A strict-correlation bound on the ground state of three electrons hopping on 11 sites in a row

A finite lattice model has three spin-polarized electrons, at most one per site. The sites are at A 0, B 1, C 2, D 3, E 4, F 5, G 6, H 7, J 8, K 9, L 10. The gate-screened pair energy 120(1/r − 1/√(r² + 16)) is rounded to w = 91, 33, 16, 9, 5, 3, 2, 2, 1, 1 at distances r = 1, 2, 3, 4, 5, 6, 7, 8, 9, 10. With n_i counting the particles on site i, the Hamiltonian is Ĥ = T + W, where W is the total repulsion and T hops with amplitude −t = −30 along the bonds AB, BC, CD, DE, EF, FG, GH, HJ, JK, KL. E₀ is its lowest eigenvalue.

Bounds are rounded outwards (lower ones down, upper ones up). Gaps come from the printed numbers.

The pair energies are
   B  C  D  E  F  G  H  J  K  L
A 91 33 16  9  5  3  2  2  1  1
B    91 33 16  9  5  3  2  2  1
C       91 33 16  9  5  3  2  2
D          91 33 16  9  5  3  2
E             91 33 16  9  5  3
F                91 33 16  9  5
G                   91 33 16  9
H                      91 33 16
J                         91 33
K                            91

Upper bounds. Without hopping, the best configuration (list of occupied sites) is AFL, with repulsion 5 + 1 + 5 = 11, so E₀ ≤ 11. A trial vector from diagonalizing 165 states gives E₀ ≤ −118.56, with ⟨n⟩ = A 0.28, B 0.44, C 0.23, D 0.12, E 0.25, F 0.37, G 0.25, H 0.12, J 0.23, K 0.44, L 0.28 (rounding makes them total 3.01). Gaps are relative to the 129.56 that hopping gains.

Lower bounds. For any potential u, Ĥ = (T + Σ u_i n_i) + (W − Σ u_i n_i). The first part describes free fermions, and is at least the sum of its lowest filled levels, which are rounded down here. The second is classical, and is at least its minimum over the 165 configurations.
1. Take u = 0. The filled levels sum to −57.96 − 51.97 − 42.43 = −152.36. The classical minimum is 11, at AFL. So E₀ ≥ −141.36 (gap 18%).
2. Take the mean field of the trial occupations, Σ_{j≠i} w_ij ⟨n_j⟩, rounded and shifted: u = (0, 5, 23, 27, 21, 16, 21, 27, 23, 5, 0). The filled levels sum to −40.39 − 38.73 − 30.73 = −109.85. The classical minimum is 27 − 54 = −27, at ADH (tied with ADJ, CFJ, CHL and DHL). So E₀ ≥ −136.85 (gap 14%).
3. Maximize over u, which is Kohn–Sham theory with the strictly correlated functional, and round: u = (0, 7, 14, 18, 15, 15, 15, 18, 14, 7, 0). The filled levels sum to −44.22 − 41.15 − 32.91 = −118.28. The classical minimum is 27 − 36 = −9, at ADH (tied with 10 others). So E₀ ≥ −127.28 (gap 6.7%).

Before u is rounded, mixtures of the free ground states and of the classical minima share one density, A 0.25, B 0.40, C 0.26, D 0.18, E 0.25, F 0.31, G 0.25, H 0.18, J 0.26, K 0.40, L 0.25 (uncertified; rounding makes them total 2.99). The determinant of the filled levels is itself a trial state, with energy at most −114.3. The gap of 8.72 has two sources: the trial vector lies 2.44 above step 3's sum of levels and 6.28 above its classical minimum. Eight of the vector's likeliest configurations are
configuration | repulsion W | Σu | W − Σu above its minimum | probability
BFK | 9 + 2 + 9 = 20 | 29 | 0 | 0.074
BEK | 16 + 2 + 5 = 23 | 29 | 3 | 0.048
BGK | 5 + 2 + 16 = 23 | 29 | 3 | 0.048
AFK | 5 + 1 + 9 = 15 | 22 | 2 | 0.043
BFL | 9 + 1 + 5 = 15 | 22 | 2 | 0.043
BFJ | 9 + 2 + 16 = 27 | 36 | 0 | 0.040
CFK | 16 + 2 + 9 = 27 | 36 | 0 | 0.040
AEK | 9 + 1 + 5 = 15 | 22 | 2 | 0.034

Changing the hopping, with u optimized anew and each gap relative to that hopping's gain:
t | E₀ ≥, with u = 0 | E₀ ≥, best u | E₀ ≤ | gap
2 | 0.8 | 6.15 | 7.12 | 25%
5 | −14.4 | −5.92 | −3.56 | 16%
20 | −90.6 | −77.45 | −70.57 | 8.4%
30 | −141.4 | −127.28 | −118.56 | 6.7%
50 | −243.0 | −227.69 | −216.90 | 4.7%
200 | −1004.7 | −987.82 | −972.94 | 1.5%